Quantum free energy of two coupled double wells at T = 1/2

With ħ and Boltzmann's constant 1, H = (p_x² + p_y²)/2 + V on the whole plane, and V = −x² − xy − y² + (1/2)x⁴ + (1/2)y⁴. Bound F = −T ln Z, where Z = tr e^(−H/T).

Bounds are rounded outwards (lower ones down, upper ones up), and the gaps between them come from the printed numbers, unless stated otherwise.

Take a Gaussian state centred at 0 with covariances [3/5, 4/15; 4/15, 3/5] in position and [5/7, −1/7; −1/7, 5/7] in momentum. By Wick, ⟨x⁴⟩ = 27/25, ⟨y⁴⟩ = 27/25, ⟨x²⟩ = 3/5, ⟨xy⟩ = 4/15 and ⟨y²⟩ = 3/5, so ⟨H⟩ = 5/7 + 27/50 + 27/50 − 3/5 − 4/15 − 3/5 = 172/525. The covariances' product has eigenvalues (n + ½)² = 2/7, 52/105, and those Bose occupations give the entropy S = Σ[(n + 1)ln(n + 1) − n ln n] ≈ 0.6987. Any state has ⟨H⟩ − TS ≥ F (Gibbs–Bogoliubov), so F ≤ −0.0217.

Oscillator states |n,m⟩ of frequencies 6/5 and 6/5 have ⟨H⟩ = (25/48)n² + (25/48)m² + (23/80)n + (23/80)m + 23/80, whose lowest values are 0.288, 1.096, 1.096, 1.904, 2.946, 2.946. By Peierls's inequality their Boltzmann factors sum to at most Z, so all those with n, m ≤ 17 together give F ≤ 0.1023.

From below, V = (3/5)x² − xy + (3/5)y² − 64/25 + P with P = (1/2)(x² − 8/5)² + (1/2)(y² − 8/5)² ≥ 0. Dropping P lowers every level, and leaves a harmonic well with floor −64/25, Hessian [6/5, −1; −1, 6/5] and ω² = 1/5, 11/5. The floor plus Σ T ln(2 sinh(ω/2T)), about −2.56000 − 0.03923 + 0.71519, gives F ≥ −1.8841.

Golden–Thompson, tr e^(A+B) ≤ tr e^A e^B, puts F above its classical value: Z ≤ (T/2π) ∫e^(−V/T). The first factor is 0.07958, and interval arithmetic puts the integral at most 100.74, so F ≥ −1.0408.

Jensen's inequality for paths about their centroid (Feynman–Hibbs) smears V with variance 1/(12T) = 1/6 into (1/2)x⁴ + (1/2)y⁴ − (1/2)x² − xy − (1/2)y² − 1/4. The same formula then bounds Z from below, with an integral of at least 22.125, so F ≤ −0.2828.

Another split, picked for its gap in a larger basis, is V = 2x² − xy + 2y² − 9 + P with P = (1/2)(x² − 3)² + (1/2)(y² − 3)². Now keep P, and let Π project on the harmonic well's states of few quanta. The levels of ΠHΠ bound F from above. Replacing P by the smaller PΠ(ΠPΠ)⁻¹ΠP (Bazley–Fox) bounds it from below, and changes only finitely many harmonic levels, so the rest sum exactly. Gaps are relative to the estimated mean energy above V's minimum, Δ ≈ 2.35.
quanta | states | F ≥ | F ≤ | gap/Δ | time
1 | 3 | −3.845 | 0.443 | 182% | <0.01 s
2 | 6 | −2.309 | −0.029 | 97% | <0.01 s
4 | 15 | −0.498 | −0.323 | 7.4% | <0.01 s
6 | 28 | −0.403 | −0.379 | 1.0% | 0.01 s
8 | 45 | −0.3939 | −0.3902 | 0.16% | 0.02 s
12 | 91 | −0.39275 | −0.39263 | 0.0051% | 0.04 s
16 | 153 | −0.3927170 | −0.3927135 | 0.00015% | 0.1 s
22 | 276 | −0.3927161 | −0.3927159 | 8.5×10⁻⁶% | 0.2 s
With 28 states the first levels lie in [−0.124, −0.114], [0.13, 0.18], [1.17, 1.23], [1.35, 1.38], [2.28, 2.32], [2.29, 2.47]. With the first split, 45 states would leave an unrounded gap of 9.2% of Δ. That split's harmonic bound beats the first row's lower bound.

These are the bounds on F over a range of temperatures, with each simple method's parameters chosen anew.
T | harmonic: F ≥ | classical: F ≥ | 276 states | Gaussian: F ≤ | Peierls: F ≤ | Hibbs: F ≤
1 | −2.795 | −1.416 | [−1.068, −1.067] | −0.610 | −0.563 | −1.042
1/2 | −1.885 | −1.041 | [−0.393, −0.392] | −0.021 | 0.103 | −0.282
1/4 | −1.604 | −1.266 | [−0.195, −0.194] | 0.112 | 0.126 | 0.133
1/8 | −1.521 | −1.579 | [−0.134, −0.133] | 0.110 | 0.126 | 0.604